Which parts of the repulsion open the window

Example 1: peroxynitrous acid with its O1–O2–N–O4 dihedral at 120°, in STO-3G

Peroxynitrous acid (HNO₃, SMILES OON=O, with its heavy atoms numbered from the left), turned about its O2–N bond so that the dihedral O1–O2–N–O4 is 120° (from 0°). Its nuclei are fixed at these points, in Å:
O1 0.762 0.177 −1.553
O2 −0.164 −0.36 −0.417
N 0.017 −0.175 0.769
O4 −0.652 0.356 1.589
H 0.318 −0.155 −2.34
We keep 24 electrons in 17 localized RHF/STO-3G orbitals, and freeze 8 core electrons. They are 12 filled and 5 empty valence.

H is the Hamiltonian in these orbitals, defined by its integrals rounded to doubles, and E₀ is its lowest singlet energy, in this finite basis and not the continuum. Energies are in millihartree, measured from the Hartree–Fock energy, rounded to −275.55593 hartree. Hartree–Fock means the solution that our iterations reach, which need not be the lowest. Bounds are proved, rounding errors included, and other numbers are only computed. The bounds are rounded outwards, and the windows between them come from the printed numbers. A solve can stop short of its optimum, usually by under 0.1 millihartree, so two solves of the same program can differ slightly.

A lower bound L comes from a semidefinite program that writes H − L as a sum of squares, plus terms that vanish at this electron number and spin. The P, Q and G conditions supply the squares O†O in which O is a sum of terms a_p a_q (P), of terms a†_p a†_q (Q), or of terms a†_p a_q and a constant (G). The T2′ condition supplies (C + u)†(C + u) + (C + v)(C + v)†, whose three-body parts cancel. Here C is a sum of cubic terms a†_p a_q a_r, and u and v are sums of single annihilators. The T1 condition supplies C†C + CC† with C a sum of terms a_p a_q a_r. For a singlet, T1 and T2′ each split by the spin of C, into a doublet and a quartet part. The quartet part of T2′ has no u or v, so it is plain T2. The dual program minimizes the energy over one- and two-electron density matrices that give the vanishing terms a zero mean and no allowed square a negative one. No real state need have these relaxed density matrices. A square's mean is a quadratic form in its coefficients, so each condition says that this form's matrix has no negative eigenvalue. To write it, we normal-order the terms with respect to Hartree–Fock, and count distinct products of spin-orbital operators as orthonormal.

In the tables of lower bounds, each row adds its own conditions to P, Q and G. T2′ there means its doublet part. Some rows restrict the index triples pqr of C, but not u and v. Occupied means filled in Hartree–Fock. Before the bound comes the lowest eigenvalue of the added matrix at the relaxed density matrices of P, Q and G, in thousandths. A negative eigenvalue is a violation, and any above −0.05 is shown as 0. Upper bounds come from selected-CI trial states of up to about a million determinants. For each state we try two or more choices of orbitals and starting point, suggested by a rough solve with the whole T2′ doublet, and keep the most promising. The number in brackets after each upper bound is the state's second-order perturbation correction, which estimates how far the bound is from the truth, unless the search has missed a lower state. Where a second-order correction has too many terms to sum, we estimate it from a random sample of them.

Write H as its Hartree–Fock energy plus F + V, where F is the Fock operator and V the repulsion, both normal-ordered with respect to Hartree–Fock. Without V the lower bound would be exact: the orbital energies have a gap of 442, and for any chemical potential μ in that gap, F − μ(N̂ − N) is a sum of squares, where N̂ counts the electrons and N is their number. To see what makes it inexact we now alter H, and let E₀ be the lowest singlet energy of each altered Hamiltonian.

First we replace V by λV, to see how fast each window opens. Second order (MP2) gives E₀ ≈ −197.3 λ². From the second table on, the exponent is the power of λ that the window follows since the table before, wherever both windows exceed 0.02.

At λ = 0.4, second order gives −31.6, and E₀ ≤ −33.962 (0.00).
conditions | T2′ triples | lowest eigenvalue | E₀ ≥ | window
P, Q and G alone | 0 | – | −39.155 | 5.193
T1 | – | −1.5 | −37.809 | 3.847
T2 quartet | – | −1.4 | −36.334 | 2.372
T2′ with p occupied | 3468 | −2.3 | −35.198 | 1.236
T2′ in full | 4913 | −3.6 | −34.005 | 0.043

At λ = 0.6, second order gives −71.0, and E₀ ≤ −80.102 (0.00).
conditions | T2′ triples | lowest eigenvalue | E₀ ≥ | window | exponent
P, Q and G alone | 0 | – | −93.564 | 13.462 | 2.3
T1 | – | −3.8 | −90.425 | 10.323 | 2.4
T2 quartet | – | −3.7 | −87.012 | 6.910 | 2.6
T2′ with p occupied | 3468 | −6.0 | −84.143 | 4.041 | 2.9
T2′ in full | 4913 | −9.3 | −80.351 | 0.249 | 4.3

At λ = 0.75, second order gives −111.0, and E₀ ≤ −130.482 (−0.01).
conditions | T2′ triples | lowest eigenvalue | E₀ ≥ | window | exponent
P, Q and G alone | 0 | – | −154.739 | 24.257 | 2.6
T1 | – | −6.7 | −149.584 | 19.102 | 2.8
T2 quartet | – | −6.8 | −144.006 | 13.524 | 3.0
T2′ with p occupied | 3468 | −10.8 | −139.075 | 8.593 | 3.4
T2′ in full | 4913 | −17.0 | −131.198 | 0.716 | 4.7

At λ = 1, second order gives −197.3, and E₀ ≤ −254.735 (−0.10).
conditions | T2′ triples | lowest eigenvalue | E₀ ≥ | window | exponent
P, Q and G alone | 0 | – | −327.111 | 72.376 | 3.8
T1 | – | −22.7 | −315.928 | 61.193 | 4.0
T2 quartet | – | −22.4 | −302.087 | 47.352 | 4.4
T2′ with p occupied | 3468 | −28.5 | −294.084 | 39.349 | 5.3
T2′ in full | 4913 | −61.0 | −260.522 | 5.787 | 7.3

At λ = 1.3, second order gives −333.4, and E₀ ≤ −677.025 (−1.5).
conditions | T2′ triples | lowest eigenvalue | E₀ ≥ | window | exponent
P, Q and G alone | 0 | – | −802.245 | 125.220 | 2.1
T1 | – | −43.0 | −789.180 | 112.155 | 2.3
T2 quartet | – | −31.6 | −773.157 | 96.132 | 2.7
T2′ with p occupied | 3468 | −56.1 | −755.960 | 78.935 | 2.7
T2′ in full | 4913 | −94.2 | −698.755 | 21.730 | 5.0

Now we go back to the true F and V, but keep only some classes of V's terms. The class (pq|rs) holds the terms that move one electron from q to p and another from s to r, and their adjoints, where f is a filled orbital and e an empty one.
- (fe|fe): double excitations.
- (fe|ef): exchange between a hole and a particle.
- (ff|ee): attraction between a hole and a particle.
- (ff|ff): scattering of two holes.
- (ee|ee): scattering of two particles.
- (ff|fe): a hole making a particle–hole pair.
- (ee|fe): a particle making a particle–hole pair.
We start from the double excitations alone. Each round tries adding each other class, and keeps the addition that leaves the narrowest T2′ window. We never keep the attraction without both kinds of scattering, which balance it. Before each result we give the first-order change in energy, from the previous trial state. The count of electrons is for the new trial state.

Round 1.
added | first-order change | electrons in empty orbitals | E₀ ≤ | with P, Q and G, ≥ | window | lowest T2′ eigenvalue | with T2′, ≥ | window
nothing, so (fe|fe) alone | – | 0.177 | −192.10 (0.00) | −223.78 | 31.68 | −18.3 | −192.14 | 0.04
(fe|ef) | 73.1 | 0.097 | −141.62 (0.00) | −161.44 | 19.82 | −10.3 | −141.82 | 0.20
(ff|ee), (ff|ff) and (ee|ee) | −100.8 | 0.953 | −434.17 (−0.09) | −568.50 | 134.33 | −135.1 | −441.69 | 7.52
(ff|ff) | 63.5 | 0.100 | −146.45 (0.00) | −155.19 | 8.74 | −3.4 | −147.31 | 0.86
(ee|ee) | 57.4 | 0.104 | −149.77 (0.00) | −159.55 | 9.78 | −3.5 | −150.74 | 0.97
(ff|fe) | 0.0 | 0.210 | −203.59 (−0.02) | −260.05 | 56.46 | −32.9 | −205.21 | 1.62
(ee|fe) | 0.0 | 0.197 | −199.17 (−0.01) | −244.51 | 45.34 | −26.6 | −199.95 | 0.78
We add (fe|ef).

Round 2.
added | first-order change | electrons in empty orbitals | E₀ ≤ | with P, Q and G, ≥ | window | lowest T2′ eigenvalue | with T2′, ≥ | window
(ff|ee), (ff|ff) and (ee|ee) | −53.4 | 0.320 | −238.75 (−0.01) | −289.73 | 50.98 | −36.7 | −241.35 | 2.60
(ff|ff) | 36.4 | 0.061 | −114.01 (0.00) | −120.04 | 6.03 | −2.3 | −114.41 | 0.40
(ee|ee) | 31.7 | 0.064 | −116.65 (0.00) | −123.28 | 6.63 | −2.3 | −117.09 | 0.44
(ff|fe) | 0.0 | 0.107 | −146.20 (0.00) | −175.96 | 29.76 | −14.8 | −146.89 | 0.69
(ee|fe) | 0.0 | 0.104 | −144.62 (0.00) | −169.97 | 25.35 | −12.8 | −145.16 | 0.54
We add (ff|ff).

Example 2: carbodiimide with its N1–C and C–N3 bonds stretched to 1.90 Å, in STO-3G

The definitions and methods carry over from above, with every symbol now referring to this example.

Carbodiimide (CH₂N₂, SMILES N=C=N, with its heavy atoms numbered from the left), with its N1–C and C–N3 bonds stretched from 1.20 to 1.90 Å. Its nuclei are fixed at these points, in Å:
N1 −0.15 1.877 0.109
C 0 0 −0.141
N3 0.15 −1.877 0.109
H4 0.357 2.611 −0.341
H5 −0.357 −2.611 −0.341
We keep 16 electrons in 14 localized RHF/STO-3G orbitals, and freeze 6 core electrons. They are 8 filled and 6 empty valence.

Energies are in millihartree, measured from the Hartree–Fock energy, rounded to −145.46294 hartree.

We use the doublet part of T2′, in which C has spin ½ and is a sum of terms E_pq a_r, where E_pq = a†_p↑ a_q↑ + a†_p↓ a_q↓.

Write H as its Hartree–Fock energy plus F + V, where F is the Fock operator and V the repulsion, both normal-ordered with respect to Hartree–Fock. Without V the lower bound would be exact: the orbital energies have a gap of 436, and for any chemical potential μ in that gap, F − μ(N̂ − N) is a sum of squares, where N̂ counts the electrons and N is their number.

First we replace V by λV, to see how fast each window opens. Second order (MP2) gives E₀ ≈ −141.6 λ².

At λ = 0.4, second order gives −22.7, and E₀ ≤ −26.149 (0.00).
conditions | T2′ triples | lowest eigenvalue | E₀ ≥ | window
P, Q and G alone | 0 | – | −34.412 | 8.263
T2′ with p occupied | 1568 | −4.9 | −28.162 | 2.013
T2′ in full | 2744 | −6.6 | −26.251 | 0.102

At λ = 0.5, second order gives −35.4, and E₀ ≤ −43.297 (0.00).
conditions | T2′ triples | lowest eigenvalue | E₀ ≥ | window | exponent
P, Q and G alone | 0 | – | −57.770 | 14.473 | 2.5
T2′ with p occupied | 1568 | −9.0 | −47.476 | 4.179 | 3.3
T2′ in full | 2744 | −11.8 | −43.581 | 0.284 | 4.6

At λ = 0.7, second order gives −69.4, and E₀ ≤ −100.651 (0.00).
conditions | T2′ triples | lowest eigenvalue | E₀ ≥ | window | exponent
P, Q and G alone | 0 | – | −139.263 | 38.612 | 2.9
T2′ with p occupied | 1568 | −27.6 | −115.656 | 15.005 | 3.8
T2′ in full | 2744 | −35.3 | −102.510 | 1.859 | 5.6

At λ = 1, second order gives −141.6, and E₀ ≤ −372.072 (−0.22).
conditions | T2′ triples | lowest eigenvalue | E₀ ≥ | window | exponent
P, Q and G alone | 0 | – | −482.014 | 109.942 | 2.9
T2′ with p occupied | 1568 | −91.8 | −437.314 | 65.242 | 4.1
T2′ in full | 2744 | −125.8 | −392.866 | 20.794 | 6.8

At λ = 1.2, second order gives −203.9, and E₀ ≤ −767.524 (−0.37).
conditions | T2′ triples | lowest eigenvalue | E₀ ≥ | window | exponent
P, Q and G alone | 0 | – | −909.443 | 141.919 | 1.4
T2′ with p occupied | 1568 | −120.3 | −852.236 | 84.712 | 1.4
T2′ in full | 2744 | −188.9 | −792.264 | 24.740 | 1.0

Now we go back to the true F and V, but keep only some classes of V's terms.
We start from all of them. Each round tries removing each class but the double excitations, and keeps the removal that leaves the narrowest T2′ window.

Round 1.
removed | first-order change | electrons in empty orbitals | E₀ ≤ | with P, Q and G, ≥ | window | lowest T2′ eigenvalue | with T2′, ≥ | window
(fe|ef) | −251.5 | 3.349 | −782.66 (−1.4) | −1198.29 | 415.63 | −385.8 | −840.32 | 57.66
(ff|ee) | 2506.5 | 0.053 | −72.45 (0.00) | −76.38 | 3.93 | −1.6 | −73.27 | 0.82
(ff|ff) and (ff|ee) | 1864.0 | 0.081 | −88.94 (0.00) | −99.85 | 10.91 | −4.3 | −90.10 | 1.16
(ee|ee) and (ff|ee) | 1745.0 | 0.079 | −87.84 (0.00) | −97.09 | 9.25 | −3.3 | −88.89 | 1.05
(ff|fe) | 214.6 | 3.671 | −367.06 (−0.58) | −740.36 | 373.30 | −339.0 | −485.21 | 118.15
(ee|fe) | 326.3 | 2.309 | −326.65 (−0.50) | −726.25 | 399.60 | −353.0 | −451.68 | 125.03
We remove (ff|ee).

Round 2.
removed | first-order change | electrons in empty orbitals | E₀ ≤ | with P, Q and G, ≥ | window | lowest T2′ eigenvalue | with T2′, ≥ | window
(fe|ef) | −12.9 | 0.087 | −89.62 (0.00) | −96.13 | 6.51 | −2.4 | −91.50 | 1.88
(ff|ff) | −13.0 | 0.081 | −88.94 (0.00) | −99.85 | 10.91 | −4.3 | −90.10 | 1.16
(ee|ee) | −12.4 | 0.079 | −87.84 (0.00) | −97.09 | 9.25 | −3.3 | −88.89 | 1.05
(ff|fe) | 4.5 | 0.045 | −70.23 (0.00) | −74.19 | 3.96 | −1.5 | −70.78 | 0.55
(ee|fe) | 4.5 | 0.045 | −70.18 (0.00) | −74.23 | 4.05 | −1.6 | −70.75 | 0.57
We remove (ff|fe).

Round 3.
removed | first-order change | electrons in empty orbitals | E₀ ≤ | with P, Q and G, ≥ | window | lowest T2′ eigenvalue | with T2′, ≥ | window
(fe|ef) | −11.7 | 0.070 | −85.38 (0.00) | −91.35 | 5.97 | −2.3 | −86.57 | 1.19
(ff|ff) | −12.2 | 0.068 | −85.61 (0.00) | −95.55 | 9.94 | −3.9 | −86.27 | 0.66
(ee|ee) | −11.7 | 0.067 | −84.71 (0.00) | −94.36 | 9.65 | −3.6 | −85.41 | 0.70
(ee|fe) | 3.4 | 0.041 | −68.60 (0.00) | −71.64 | 3.04 | −1.5 | −68.92 | 0.32
We remove (ee|fe).

Round 4.
removed | first-order change | electrons in empty orbitals | E₀ ≤ | with P, Q and G, ≥ | window | lowest T2′ eigenvalue | with T2′, ≥ | window
(fe|ef) | −10.8 | 0.061 | −82.43 (0.00) | −86.68 | 4.25 | −2.2 | −83.01 | 0.58
(ff|ff) | −11.6 | 0.061 | −83.04 (0.00) | −91.24 | 8.20 | −3.7 | −83.43 | 0.39
(ee|ee) | −11.0 | 0.059 | −82.05 (0.00) | −89.17 | 7.12 | −3.2 | −82.41 | 0.36
We remove (ee|ee).

Example 3: oxaziridine with its N–H6 bond stretched to 1.90 Å, in the valence orbitals of 6-31G

The definitions and methods carry over from above, with every symbol now referring to this example.

Oxaziridine (CH₃NO, SMILES C1NO1), with its N–H6 bond stretched from 1.02 to 1.90 Å. Its nuclei are fixed at these points, in Å:
C 0.012 −0.254 0.733
N 0.193 −0.467 −0.65
O 0.002 0.834 −0.11
H4 0.898 −0.371 1.35
H5 −0.93 −0.512 1.213
H6 −1.406 −0.997 −1.529
We keep 18 electrons in 15 localized RHF/6-31G valence orbitals, freeze 6 core electrons and leave out everything beyond the span of the intrinsic atomic orbitals (built on a minimal ANO-RCC basis). They are 9 filled and 6 empty valence.

Energies are in millihartree, measured from the Hartree–Fock energy, rounded to −168.54200 hartree.

The T1 condition supplies C†C + CC† with C a sum of terms a_p a_q a_r. For a singlet, T1 and T2′ each split by the spin of C, into a doublet and a quartet part. The quartet part of T2′ has no u or v, so it is plain T2.

In the tables of lower bounds, each row adds its own conditions to P, Q and G. T2′ there means its doublet part. Before the bound comes the lowest eigenvalue of the added matrix at the relaxed density matrices of P, Q and G (in the last row, of T1 and the T2 quartet at those of T2′), in thousandths.

Write H as its Hartree–Fock energy plus F + V, where F is the Fock operator and V the repulsion, both normal-ordered with respect to Hartree–Fock. Without V the lower bound would be exact: the orbital energies have a gap of 437, and for any chemical potential μ in that gap, F − μ(N̂ − N) is a sum of squares, where N̂ counts the electrons and N is their number.

First we replace V by λV, to see how fast each window opens. Second order (MP2) gives E₀ ≈ −187.9 λ².

At λ = 0.4, second order gives −30.1, and E₀ ≤ −32.977 (0.00).
conditions | T2′ triples | lowest eigenvalue | E₀ ≥ | window
P, Q and G alone | 0 | – | −39.513 | 6.536
T1 | – | −1.4 | −36.423 | 3.446
T2′ with q or r occupied | 2835 | −2.8 | −33.409 | 0.432
T2′ in full | 3375 | −3.6 | −33.016 | 0.039
T2′, T1 and the T2 quartet | – | 0 | −33.016 | 0.039

At λ = 0.5, second order gives −47.0, and E₀ ≤ −52.987 (0.00).
conditions | T2′ triples | lowest eigenvalue | E₀ ≥ | window | exponent
P, Q and G alone | 0 | – | −63.697 | 10.710 | 2.2
T1 | – | −2.3 | −58.696 | 5.709 | 2.3
T2′ with q or r occupied | 2835 | −4.8 | −53.798 | 0.811 | 2.8
T2′ in full | 3375 | −6.0 | −53.087 | 0.100 | 4.2
T2′, T1 and the T2 quartet | – | 0 | −53.086 | 0.099 | 4.2

At λ = 0.7, second order gives −92.1, and E₀ ≤ −110.614 (0.00).
conditions | T2′ triples | lowest eigenvalue | E₀ ≥ | window | exponent
P, Q and G alone | 0 | – | −134.102 | 23.488 | 2.3
T1 | – | −5.2 | −123.573 | 12.959 | 2.4
T2′ with q or r occupied | 2835 | −11.0 | −112.989 | 2.375 | 3.2
T2′ in full | 3375 | −13.6 | −111.063 | 0.449 | 4.5
T2′, T1 and the T2 quartet | – | −0.1 | −111.063 | 0.449 | 4.5

At λ = 1, second order gives −187.9, and E₀ ≤ −253.464 (−0.06).
conditions | T2′ triples | lowest eigenvalue | E₀ ≥ | window | exponent
P, Q and G alone | 0 | – | −311.855 | 58.391 | 2.6
T1 | – | −13.1 | −287.968 | 34.504 | 2.7
T2′ with q or r occupied | 2835 | −30.4 | −262.512 | 9.048 | 3.8
T2′ in full | 3375 | −37.0 | −256.020 | 2.556 | 4.9
T2′, T1 and the T2 quartet | – | −0.3 | −256.020 | 2.556 | 4.9

At λ = 1.4, second order gives −368.3, and E₀ ≤ −602.175 (−1.0).
conditions | T2′ triples | lowest eigenvalue | E₀ ≥ | window | exponent
P, Q and G alone | 0 | – | −754.993 | 152.818 | 2.9
T1 | – | −37.1 | −703.582 | 101.407 | 3.2
T2′ with q or r occupied | 2835 | −102.3 | −644.790 | 42.615 | 4.6
T2′ in full | 3375 | −122.4 | −620.142 | 17.967 | 5.8
T2′, T1 and the T2 quartet | – | −3.3 | −620.002 | 17.827 | 5.8

Now we go back to the true F and V, but keep only some classes of V's terms.
We start from the double excitations alone. Each round tries adding each other class, and keeps the addition that leaves the narrowest T2′ window.

Round 1.
added | first-order change | electrons in empty orbitals | E₀ ≤ | with P, Q and G, ≥ | window | lowest T2′ eigenvalue | with T2′, ≥ | window
nothing, so (fe|fe) alone | – | 0.198 | −183.15 (0.00) | −222.82 | 39.67 | −18.0 | −183.20 | 0.05
(fe|ef) | 71.4 | 0.107 | −134.34 (0.00) | −159.50 | 25.16 | −10.5 | −134.52 | 0.18
(ff|ee), (ff|ff) and (ee|ee) | −105.3 | 1.356 | −467.37 (−0.04) | −610.14 | 142.77 | −213.3 | −472.95 | 5.58
(ff|ff) | 59.5 | 0.112 | −140.54 (0.00) | −151.30 | 10.76 | −2.9 | −141.73 | 1.19
(ee|ee) | 57.6 | 0.112 | −141.86 (0.00) | −153.04 | 11.18 | −3.0 | −143.11 | 1.25
(ff|fe) | 0.0 | 0.241 | −196.17 (−0.02) | −276.47 | 80.30 | −44.0 | −197.92 | 1.75
(ee|fe) | 0.0 | 0.233 | −193.72 (−0.02) | −269.22 | 75.50 | −43.8 | −195.09 | 1.37
We add (fe|ef).

Round 2.
added | first-order change | electrons in empty orbitals | E₀ ≤ | with P, Q and G, ≥ | window | lowest T2′ eigenvalue | with T2′, ≥ | window
(ff|ee), (ff|ff) and (ee|ee) | −55.5 | 0.439 | −243.60 (−0.01) | −298.47 | 54.87 | −34.2 | −245.67 | 2.07
(ff|ff) | 32.8 | 0.068 | −109.11 (0.00) | −116.40 | 7.29 | −2.1 | −109.66 | 0.55
(ee|ee) | 31.0 | 0.068 | −110.27 (0.00) | −117.71 | 7.44 | −2.0 | −110.83 | 0.56
(ff|fe) | 0.0 | 0.118 | −139.13 (−0.01) | −178.37 | 39.24 | −16.8 | −139.88 | 0.75
(ee|fe) | 0.0 | 0.116 | −138.22 (−0.01) | −176.07 | 37.85 | −17.0 | −138.93 | 0.71
We add (ff|ff).

Round 3.
added | first-order change | electrons in empty orbitals | E₀ ≤ | with P, Q and G, ≥ | window | lowest T2′ eigenvalue | with T2′, ≥ | window
(ff|ee) and (ee|ee) | −56.0 | 0.439 | −243.60 (−0.01) | −298.47 | 54.87 | −34.2 | −245.67 | 2.07
(ee|ee) | 18.8 | 0.048 | −93.43 (0.00) | −96.31 | 2.88 | −1.1 | −93.94 | 0.51
(ff|fe) | 0.0 | 0.072 | −111.64 (0.00) | −121.28 | 9.64 | −2.5 | −112.41 | 0.77
(ee|fe) | 0.0 | 0.071 | −111.18 (0.00) | −121.13 | 9.95 | −2.6 | −111.97 | 0.79
We add (ee|ee).

Round 4.
added | first-order change | electrons in empty orbitals | E₀ ≤ | with P, Q and G, ≥ | window | lowest T2′ eigenvalue | with T2′, ≥ | window
(ff|ee) | −53.5 | 0.439 | −243.60 (−0.01) | −298.47 | 54.87 | −34.2 | −245.67 | 2.07
(ff|fe) | 0.0 | 0.051 | −95.09 (0.00) | −99.14 | 4.05 | −1.2 | −95.81 | 0.72
(ee|fe) | 0.0 | 0.050 | −94.71 (0.00) | −98.79 | 4.08 | −1.2 | −95.43 | 0.72
We add (ff|fe).